Bounding an observable with 2-RDM conditions: two C–C π bonds of cycloheptatriene with its C5–H12 bond stretched to 1.95 Å

Cycloheptatriene (C₇H₈, SMILES C1=CC=CC=CC1, with its heavy atoms numbered from the left), with its C5–H12 bond stretched from 1.08 to 1.95 Å. Bond lengths in Å: C3–C4 1.35; C5–C6 1.34. We keep 4 electrons in 4 atom-centred combinations of RHF/6-31G orbitals, and freeze the other 46. They are 1 = p(C3), 2 = p(C4), 3 = p(C5), 4 = p(C6).

H = Σ h_pq E_pq + ½ Σ (pq|rs)(E_pq E_rs − δ_qr E_ps), where E_pq = a_p†a_q + b_p†b_q, and a and b annihilate up and down electrons. Our bounds are for this finite model, defined by these rounded integrals, with h_pq = h_qp, (pq|rs) = (qp|rs) = (rs|pq) and all others zero. All energies are in millihartree.
h11 = −1030, h22 = −1172, h33 = −1199, h44 = −1043, h12 = −154, h13 = 1, h14 = 16, h23 = −111, h24 = 2, h34 = −148
(11|11) = 587, (11|22) = 324, (11|33) = 204, (11|44) = 173, (22|22) = 595, (22|33) = 308, (22|44) = 202, (33|33) = 621, (33|44) = 329, (44|44) = 607
(12|12) = 6, (13|13) = 1, (23|23) = 3, (24|24) = 1, (34|34) = 5
(11|12) = −13, (11|13) = 5, (11|14) = 4, (11|23) = −2, (11|24) = −1, (11|34) = −1, (22|12) = −13, (22|13) = 4, (22|23) = −4, (22|24) = 7, (22|34) = −4, (33|12) = −4, (33|13) = 7, (33|23) = −5, (33|24) = 4, (33|34) = −11, (44|14) = 4, (44|23) = −3, (44|24) = 7, (44|34) = −12
(12|23) = 1, (24|34) = −1

We want two-sided bounds on A = q2q3, a charge correlation of p(C4) and p(C5), in the lowest singlet. Which conditions matter for it? The variational 2-RDM (two-electron reduced density matrix) lower bound, or bootstrap, is a semidefinite program. Its unknowns are the one- and two-body moments (expectation values), and it minimizes ⟨H⟩ under conditions that the true state meets. The moments that it finds, the minimizer, need not be those of any state. They can be taken real, and averaged over spin rotations. We start with the sum rules ⟨N⟩ = 4, ⟨E_pq N⟩ = 4⟨E_pq⟩ and ⟨S²⟩ = 0, and with ⟨O†O⟩ ≥ 0 for every O that removes two electrons (the P condition), adds two (Q) or moves one (G). To bound A, we minimize ⟨A⟩ or ⟨−A⟩ instead, with the ceiling ⟨H⟩ ≤ −3388.30, which is just above the energy of the trial state. At each step we try further conditions, going on to larger ones, up to a limit, if none gains much. We shortlist them by their results, and from that list keep the cheapest that narrows the range at least three quarters as much as the best. Tables also give the gain in the energy bound.

For orbital 1, say, α1 = a1†a1, β1 = b1†b1, α1′ = 1 − α1, n1 = E11, m1 = 2 − n1, q1 = n1 − 1, S1 is its spin, and s1 projects on single occupation. A configuration lists the number of electrons in each orbital. We compare with a trial state, here the lowest singlet eigenvector, at −3388.308. Its main configurations, with their weights rounded down, are 1111 43.1%, 0211 10.8%, 1120 10.3%, 2011 9.4%, 1102 8.4%, 2020 3.0%. Numbers are computed in floating point unless they are called proved. Proved bounds are rounded outwards. Unproved energies and gains can be off by 1 in their last digit, as we round them so that they add up. Working uses the printed numbers, an expectation value given without working uses the unrounded moments, and a 0 may be a small number rounded.

The trial state has ⟨A⟩ = −0.0581. Adding λA to H, made Hermitian, would change its energy by λ⟨A⟩ − ½χλ² to second order, with χ = 0.293 per hartree. So actual states with a small extra energy g can shift ⟨A⟩ by about √(2χg). P, Q and G bound the energy by −3390.187, which is g = 1.887 below the ceiling, and that suggests a range of ±0.0333. Diagonalizing H + λA for all λ shows that actual singlet states within that g shift it by −0.0343 and +0.0324 at most.

Step 1. The range is −0.0911 to −0.0294, a width of 0.0617. We always look at the end that is further from the trial state's value. Here that is the lower end, the minimizer of ⟨A⟩. We show a few of the moments, rounded, in units of 10⁻⁴. We mostly pick ones that differ a lot from the trial state's, or that A or a test below depends on.
moment | meaning | trial state | minimizer
q2q3 | excess electrons in p(C4) times excess electrons in p(C5) | −581 | −911
q2q4 | excess electrons in p(C4) times excess electrons in p(C6) | 61 | 293
S1·S4 | spin correlation of p(C3) and p(C6) | −801 | −973
S2·S3 | spin correlation of p(C4) and p(C5) | −653 | −790
E32 | an electron from p(C4) to p(C5) | 3094 | 3489
E41 | an electron from p(C3) to p(C6) | −2814 | −3175
E32E43 | electrons from p(C4) to p(C5) and from p(C5) to p(C6) | 2827 | 3090
Against the trial state, the minimizer changes the terms of H that move no electrons by +0.95. Among the others, it saves most on moving an electron from p(C4) to p(C5) (−9.49).

In the first two steps we search separately for broken equations ⟨[H, E_pq]⟩ = 0, and may reserve a numbered test for one of them, even if other kinds of test promise more. To find the other numbered tests, we scan thousands of simple inequalities at the minimizer, and pick a few that it breaks, favouring short ones with a large estimated gain.

(1) An eigenstate's energy doesn't change to first order when p(C5) is rotated into p(C3), so ⟨[H, E13]⟩ = 0. We write out the commutator's largest terms, with the moments as plain numbers, and add the others last.
⟨[H, E13]⟩ = ⟨121 E21 − 180 E32 + 164 E41 + 20 E43 − 156 E31q4 − 415 E31n3 − 7 s3 + …⟩ = 121(0.8744) − 180(0.3489) + 164(−0.3175) + 20(0.8639) − 156(0.0927) − 415(0.0276) − 7(0.6585) + 8.5 ≈ −13.82, which is impossible.

Erdahl's T2 condition is ⟨O†O + OO†⟩ ≥ 0 for any sum O of products of a creator followed by two annihilators. The three-body terms cancel.
(2) This tests the amplitude for moving an electron from p(C4) to p(C6) with the T2 operators u = b4†a3a4, v = b4†a2a3 and w = b2†a2a3, writing (u,v) for ⟨u†v + vu†⟩.
(u,u) = ⟨α3α4β4′ + α3′α4′β4⟩ = ⟨½ s4 + ⅔ S3·S4⟩ = ½(6834) + ⅔(−4544) ≈ 388
(v,v) = ⟨α2α3β4′ + α2′α3′β4⟩ = ⟨¼ + ¼ q2q3 − ¼ q2q4 − ¼ q3q4 + ⅓ S2·S3 + ⅓ S2·S4 + ⅓ S3·S4⟩ = 2500 + ¼(−911) − ¼(293) − ¼(−2791) + ⅓(−790) + ⅓(391) + ⅓(−4544) ≈ 1249
(w,w) = ⟨α2β2′α3 + α2′β2α3′⟩ = ⟨½ s2 + ⅔ S2·S3⟩ = ½(6464) + ⅔(−790) ≈ 2705
(u,v) = ⟨−a4†a2α3 + a4†a2β4⟩ = ⟨−⅙ E42 + ½ E42n4 − ⅙ E42q3 + ⅙ E32E43⟩ = −⅙(−97) + ½(−50) − ⅙(−1234) + ⅙(3090) ≈ 712
(u,w) = ⟨a2†b4†b2a4⟩ = ⟨−⅔ S2·S4⟩ = −⅔(391) ≈ −261
(v,w) = ⟨b4†b2 − b4†b2α2 − b4†b2α3⟩ = ⟨−⅓ E42 + ½ E42m2 − ⅓ E42q3 − ⅙ E32E43⟩ = −⅓(−97) + ½(−334) − ⅓(−1234) − ⅙(3090) ≈ −238
For O = 17u − 9v + w, (O,O) = 289(388) + 81(1249) + 2705 − 306(712) + 34(−261) − 18(−238) = −6456, which is impossible. The trial state gives 4049.

T1 is like T2, but for products of three annihilators. Three sets in braces give the orbitals for each of O's three factors. Doublet or quartet limits O to that spin. The Brillouin conditions are ⟨[H, E_pq]⟩ = 0, which holds in any eigenstate.
A condition's cost is its number of Lagrange multipliers: one for an equation or inequality, and r(r + 1)/2 for each spin block with r rows, which makes 424 for P, Q and G.
To search for good orbitals for a type of condition, we estimate the gains of many choices for the end that we look at, solve with up to three of the most promising, and list the best for that end. Other candidates may just take the orbitals of a numbered test. In all we solve with 9 conditions, and list 7.
condition | cost | energy gain | least ⟨A⟩ | greatest ⟨A⟩ | width
(1) alone | 1 | 0.000 | −0.0872 | −0.0319 | 0.0553
(2) alone | 1 | 0.278 | −0.0877 | −0.0294 | 0.0583
Brillouin conditions | 6 | 0.000 | −0.0869 | −0.0321 | 0.0548
T1 on {1}{4}{2,4} | 7 | 0.482 | −0.0876 | −0.0316 | 0.0560
quartet T1 | 10 | 0.000 | −0.0911 | −0.0294 | 0.0617
quartet T2 on {2,4}†{2,4}{3,4} | 21 | 0.543 | −0.0870 | −0.0330 | 0.0540
(2) for every choice of orbitals | 24 | 0.292 | −0.0853 | −0.0294 | 0.0559
The Brillouin conditions close 0% of the energy gap, and 11% of the range. We keep (1) alone.

Step 2. We look at the lower end, the minimizer of ⟨A⟩.
moment | meaning | trial state | minimizer
q1q3 | excess electrons in p(C3) times excess electrons in p(C5) | 58 | 344
q2q3 | excess electrons in p(C4) times excess electrons in p(C5) | −581 | −872
q2q4 | excess electrons in p(C4) times excess electrons in p(C6) | 61 | 332
E32 | an electron from p(C4) to p(C5) | 3094 | 3205
E31E42 | electrons from p(C3) to p(C5) and from p(C4) to p(C6) | 437 | 638

(3) This tests the amplitude for moving two electrons from p(C3) and p(C4) to p(C5) and p(C6) with the T2 operators u = b1†a3a4, v = b1†a1a2 and w = b3†a3a4.
(u,u) = ⟨β1′α3α4 + β1α3′α4′⟩ = ⟨¼ − ¼ q1q3 − ¼ q1q4 + ¼ q3q4 + ⅓ S1·S3 + ⅓ S1·S4 + ⅓ S3·S4⟩ = 151
(v,v) = ⟨α1β1′α2 + α1′β1α2′⟩ = ⟨½ s1 + ⅔ S1·S2⟩ = 333
(w,w) = ⟨α3β3′α4 + α3′β3α4′⟩ = ⟨½ s3 + ⅔ S3·S4⟩ = 220
(u,v) = ⟨a3†a4†a2a1⟩ = ⟨⅙ E31E42 − ⅙ E41E32⟩ = 214
(u,w) = ⟨b3†b1 − b3†b1α3 − b3†b1α4⟩ = ⟨⅙ E31 − ½ E31n3 − ⅓ E31q4 − ⅙ E41E34⟩ = 84
(v,w) = 0
For O = 5u − 3v − 2w, (O,O) = 25(151) + 9(333) + 4(220) − 30(214) − 20(84) + 12(0) = −448, which is impossible. The trial state gives 356.

Braces limit O to some orbitals. We can ask that a few orbitals have a positive reduced density matrix, with only the electron numbers and spins that the other orbitals can complete. Its higher moments are new unknowns, shared with any other condition on those orbitals.
We solve with 9 conditions, and list 5.
condition | cost | energy gain | least ⟨A⟩ | greatest ⟨A⟩ | width
(3) with any coefficients | 6 | 0.679 | −0.0850 | −0.0365 | 0.0485
Brillouin conditions | 6 | 0.000 | −0.0869 | −0.0321 | 0.0548
density matrix of {1,2} | 15 | 0.015 | −0.0872 | −0.0343 | 0.0529
(3) for every choice of orbitals | 24 | 0.663 | −0.0848 | −0.0348 | 0.0500
T1 on {1,2,4} | 37 | 0.616 | −0.0828 | −0.0353 | 0.0475
We keep (3) with any coefficients.

Step 3. We look at the lower end, the minimizer of ⟨A⟩.
moment | meaning | trial state | minimizer
q1q3 | excess electrons in p(C3) times excess electrons in p(C5) | 58 | 307
q2q3 | excess electrons in p(C4) times excess electrons in p(C5) | −581 | −850
S1·S4 | spin correlation of p(C3) and p(C6) | −801 | −950
E32 | an electron from p(C4) to p(C5) | 3094 | 3223
E42n4 | an electron from p(C4) to p(C6), times electrons in p(C6) | −83 | −33

(4) This tests the amplitude for moving an electron from p(C4) to p(C6) with the T2 operators u = b4†a3a4, v = b4†a2a3 and w = b2†a3a4.
(u,u) = ⟨α3α4β4′ + α3′α4′β4⟩ = ⟨½ s4 + ⅔ S3·S4⟩ = 339
(v,v) = ⟨α2α3β4′ + α2′α3′β4⟩ = ⟨¼ + ¼ q2q3 − ¼ q2q4 − ¼ q3q4 + ⅓ S2·S3 + ⅓ S2·S4 + ⅓ S3·S4⟩ = 1278
(w,w) = ⟨β2′α3α4 + β2α3′α4′⟩ = ⟨¼ − ¼ q2q3 − ¼ q2q4 + ¼ q3q4 + ⅓ S2·S3 + ⅓ S2·S4 + ⅓ S3·S4⟩ = 278
(u,v) = ⟨−a4†a2α3 + a4†a2β4⟩ = ⟨−⅙ E42 + ½ E42n4 − ⅙ E42q3 + ⅙ E32E43⟩ = 668
(u,w) = ⟨b4†b2 − b4†b2α3 − b4†b2α4⟩ = ⟨⅙ E42 − ½ E42n4 − ⅓ E42q3 − ⅙ E32E43⟩ = −84
(v,w) = ⟨a4†b4†b2a2⟩ = ⟨½ E42²⟩ = −71
For O = 6u − 3v + w, (O,O) = 36(339) + 9(1278) + 278 − 36(668) + 12(−84) − 6(−71) = −646, which is impossible. The trial state gives 433.

The stability condition is ⟨[O†, [H, O]]⟩ ≥ 0 for every combination O of the E_pq, which keeps N and S and so can't lower the energy.
We solve with 12 conditions, and list 6.
condition | cost | energy gain | least ⟨A⟩ | greatest ⟨A⟩ | width
Brillouin conditions | 6 | 0.000 | −0.0849 | −0.0367 | 0.0482
T1 on {1,2,4} | 37 | 0.173 | −0.0816 | −0.0375 | 0.0441
quartet T2 on {1,3,4}†{1,3}{2,3} | 45 | 0.795 | −0.0745 | −0.0457 | 0.0288
T2 on {2,4}†{3}{2,4} | 46 | 0.133 | −0.0820 | −0.0372 | 0.0448
doublet T1 on {1}{1,2,4}{2,3,4} | 66 | 0.890 | −0.0725 | −0.0482 | 0.0243
stability condition | 136 | 0.000 | −0.0850 | −0.0365 | 0.0485
We keep quartet T2 on {1,3,4}†{1,3}{2,3}.

Step 4. We look at the lower end, the minimizer of ⟨A⟩.
moment | meaning | trial state | minimizer
q1q3 | excess electrons in p(C3) times excess electrons in p(C5) | 58 | 223
q2q3 | excess electrons in p(C4) times excess electrons in p(C5) | −581 | −745
q2q4 | excess electrons in p(C4) times excess electrons in p(C6) | 61 | 197
E32 | an electron from p(C4) to p(C5) | 3094 | 3146
E41 | an electron from p(C3) to p(C6) | −2814 | −2851

T2′ extends T2 by letting each of its two squares add its own single annihilators, on any of the same orbitals, to O.
We solve with 8 conditions, and list 5.
condition | cost | energy gain | least ⟨A⟩ | greatest ⟨A⟩ | width
Brillouin conditions | 6 | 0.018 | −0.0737 | −0.0458 | 0.0279
quartet T1 | 10 | 0.000 | −0.0745 | −0.0457 | 0.0288
T2′ on {1,2} | 81 | 0.000 | −0.0745 | −0.0457 | 0.0288
T2 on {2,4}†{1,3}{2,4} | 172 | 0.183 | −0.0711 | −0.0505 | 0.0206
all of T1 | 220 | 0.379 | −0.0626 | −0.0546 | 0.0080
We keep all of T1.

For comparison, we add whole conditions to P, Q and G in place of ours.
condition | cost | energy gap | width | width with the Brillouin conditions too
all of T1 | 220 | 0.026 | 0.0090 | 0.0079
all of T2′ | 2928 | 0.000 | 0.0043 | 0.0038

For the conditions that we kept, the Lagrange multipliers write A and −A as constants plus terms with nonnegative expectation values (sum-of-squares certificates, too long to print). Rounding them and the trial state, checking in exact arithmetic and rounding the result outwards proves −0.0626 ≤ ⟨A⟩ ≤ −0.0545.